The scattering length of the potential 1/(r(1 + r)³) in the s wave, bounded by its Born series

In the continuum in three dimensions, H = −∇² + g v(r) (ħ = 1, mass ½), with v(r) = 1/(r(1 + r)³). At zero energy and ℓ = 0 the radial function R approaches 1 − a/r. How tightly do N Born terms confine a at g = 20 and g = −3.3, and what changes with v divided by 1 + r²?

Bounds are rounded outwards (lower ones down, upper ones up), as is the limit on the eigenvalues x, but coefficients in formulas go to the nearest. Percentages, except shares of μ, come from the printed numbers.

In the Born series a = m₀g − m₁g² + m₂g³ − …, each order inserts v and the zero-energy Green function 1/max(r, s) once more. Piecewise Taylor polynomials enclose these nested integrals in 1.1 s:

m₀ = ∫ r² v dr = 1/2 = 0.5
m₁ ≈ 0.08333333, m₂ ≈ 0.02083333, m₃ ≈ 0.005555556, m₄ ≈ 0.001504630, m₅ ≈ 0.0004092262, m₆ ≈ 0.0001114349

These are moments of a positive measure μ on the eigenvalues x of the Birman–Schwinger kernel K = √v (−∇²)⁻¹ √v, and a = ∫ g dμ/(1 + gx). Here Tr K = 1/2 = 0.5 and Tr K² ≈ 0.083333, which exceeds each x², so 0 < x < 1/3.4. For g > −3.4, Jensen's inequality for dμ shows that 0.500000g/(1 + 0.166667g) is below a for repulsion and above it for attraction. For x dμ it gives a ≤ 0.500000g − 0.0833333g²/(1 + 0.250000g). For (1 − 3.4x)dμ, whose mean is (m₁ − 3.4m₂)/(m₀ − 3.4m₁) ≈ 0.0576923, it gives a ≥ 0.269537g/(1 + 0.0576923g) + 0.230463g/(1 + 5g/17). With m₀m₂ − m₁² ≈ 0.0034722, m₀m₃ − m₁m₂ ≈ 0.0010417 and m₁m₃ − m₂² ≈ 0.000028935, the two-point Gauss rule sharpens the first formula to (0.500000g + 0.0666667g²)/(1 + 0.300000g + 0.00833333g²). Decimals are shown rounded, while these formulas, the Born sums and the bounds use unrounded ones. The tables use such rules for N moments, fixing nodes at the ends of the range as needed (Radau, Lobatto), and gaps are relative to a as found by direct integration.

At g = 20 the series diverges, its radius being below m₀/m₁ ≈ 6.000:
N | Born sum | lower | upper | gap
1 | 10.00 | 1.45 | 10.00 | 228%
2 | −23.33 | 2.30 | 5.16 | 76%
3 | 143.3 | 3.17 | 4.45 | 34%
4 | −745.6 | 3.54 | 4.12 | 15%
5 | 4069 | 3.60 | 3.799 | 5.3%
6 | −22120 | 3.734 | 3.786 | 1.4%
7 | 120500 | 3.7370 | 3.7480 | 0.29%
Direct integration (uncertified) gives 3.7459, so the upper bound has 65% of the slack at N = 4.

At g = −3.3 the sector has no bound state, since 3.3 < 3.4:
N | Born sum | lower | upper | gap
1 | −1.650 | −56.1 | −1.65 | 556%
2 | −2.557 | −32.6 | −3.66 | 296%
3 | −3.306 | −27.0 | −6.83 | 206%
4 | −3.965 | −23.3 | −9.17 | 144%
5 | −4.554 | −17.36 | −9.722 | 78%
6 | −5.082 | −11.33 | −9.7821 | 16%
7 | −5.557 | −9.92 | −9.78634 | 1.4%
Direct integration (uncertified) gives −9.78656, so the four-term sum misses by 59% and the Gauss rule by 6.3%.

With v divided by 1 + r²:
m₀ = ∫ r² v dr ≈ 0.1426991
m₁ ≈ 0.02372850, m₂ ≈ 0.004760884, m₃ ≈ 0.0009864468
Now Tr K ≈ 0.35730 and Tr K² ≈ 0.047926, so 0 < x < 1/4.5. For g > −4.5, 0.0505002g/(1 + 0.0641554g) + 0.0921989g/(1 + 2g/9) ≤ a ≤ 0.142699g − 0.0237285g²/(1 + 0.200640g). At g = 20 that is 0.781 ≤ a ≤ 0.961, around the integrated 0.857, a gap of 21% instead of 34%. The Gauss rule (0.142699g + 0.0103680g²)/(1 + 0.238940g + 0.00636865g²) gives a ≥ 0.840. Numerically, the largest x is 1/4.779 instead of 1/3.670, and its share of μ 75% instead of 54%.